Bottom of the lowest band, from local energies, in a centred rectangular lattice with plane group cm

A particle in the infinite continuum has H = −∇² + V, where

V = −C₁ + 0.5 C₂
C₁ = cos x cos y
C₂ = sin 2y

The coordinates are the phases bᵢ·r of the conventional cell's reciprocal basis, so ∇² = ∂x² + 1.5∂y², with energies in units of ħ²b₁²/2m. Reciprocal vectors G = (h, j) have integer entries with h + j even, and |G|² = h² + 1.5j². Bound the least energy E₀, which is measured from V's mean.

Bounds and percentage ranges are rounded outwards (lower limits down, upper ones up). Percentages come from the printed numbers.

Term by term V ≥ −(1×1 + 0.5×1) = −1.5, and subdividing the cell proves V ≥ v = −1.3. To improve on E₀ ≥ −1.3, write H = (∇ + ∇S)†·(∇ + ∇S) + ε, with S real and periodic. Here ε = V + ∇²S − |∇S|² is the local energy of exp(−S). The first term is nonnegative and annihilates exp(−S), so min ε ≤ E₀ ≤ max ε (Barta).

Build S from C₁ and C₂. Each symmetrized wave C below has −∇²C = tC, so its coefficient in ∇Cᵢ·∇Cⱼ is that in CᵢCⱼ times (tᵢ + tⱼ − t)/2.

wave | t | size at most
C₁ | 2.5 | 1
C₂ | 6 | 1
C₃ = cos x sin y | 2.5 | 1
C₄ = cos 2x | 4 | 1
C₅ = cos 2y | 6 | 1
C₆ = cos 2x cos 2y | 10 | 1
C₇ = cos x sin 3y | 14.5 | 1
C₈ = cos 4y | 24 | 1

C₁² = 1/4 + (1/4) C₄ + (1/4) C₅ + (1/4) C₆, so |∇C₁|² = 5/8 + (1/8) C₄ − (1/8) C₅ − (5/8) C₆
C₁C₂ = (1/2) C₃ + (1/2) C₇, so ∇C₁·∇C₂ = (3/2) C₃ − (3/2) C₇
C₂² = 1/2 − (1/2) C₈, so |∇C₂|² = 3 + 3 C₈

For S = s₁C₁ + s₂C₂, ε has mean −0.625 s₁² − 3 s₂², and its terms include C₁ times −1 − 2.5 s₁ and C₂ times 0.5 − 6 s₂.

The coefficients −0.4 and 1/12 would make ∇²S cancel V. Tuned for a term-by-term estimate, S = −0.4 C₁ + 0.083 C₂ gives
ε = −0.120667 + 0.002 C₂ + 0.0996 C₃ − 0.02 C₄ + 0.02 C₅ + 0.1 C₆ − 0.0996 C₇ − 0.020667 C₈.
The waves add up to at most 0.3619 in size, so E₀ ≥ −0.483.

Tuned for the true minimum, S = −0.29 C₁ + 0.081 C₂ gives
ε = −0.0722455 − 0.275 C₁ + 0.014 C₂ + 0.07047 C₃ − 0.0105125 C₄ + 0.0105125 C₅ + 0.0525625 C₆ − 0.07047 C₇ − 0.019683 C₈.
At (0, 0), ε ≈ −0.314, and subdivision proves −0.344 ≤ ε ≤ 0.27 everywhere.

Since min ε is concave in S, it can be maximized numerically, and then proved by subdivision. The listed waves join S in order of their terms' sizes in the last ε above. The shortfall is measured from the upper end of −0.1202 ≤ E₀ ≤ −0.1201, which Ritz's method and a Schur complement give in 464 fully symmetric functions (the ground state is positive, so it has that symmetry).

waves in S | rounded coefficients of C₁, C₂ | E₀ ≥ | relative shortfall | time
C₁ and C₂ | −0.28, 0.081 | −0.342 | 185% | 26 ms
+ C₃, C₇ | −0.34, 0.070 | −0.217 | 81% | 43 ms
+ C₄, C₅, C₆, C₈ | −0.39, 0.081 | −0.149 | 24% | 58 ms
+ 8 more from the previous row's ε | −0.38, 0.080 | −0.138 | 15% | 0.1 s
+ 16 more from the previous row's ε | −0.39, 0.079 | −0.132 | 9.9% | 0.3 s

Add one wave to C₁ and C₂ and optimize again. C₃ with a rounded coefficient of 0.059 gives E₀ ≥ −0.226 (removing 52% of the shortfall), C₄ with −0.020 gives −0.280 (28%), C₅ with 0.015 gives −0.286 (25%), C₆ with 0.014 gives −0.267 (34%), C₇ with −0.0098 gives −0.259 (37%) and C₈ with −0.0042 gives −0.311 (14%).

Second-order perturbation theory gives −1²×(1/4)/2.5 − 0.5²×(1/2)/6 ≈ −0.120833, which is provably too low, by 0.52% to 0.62% of |E₀|.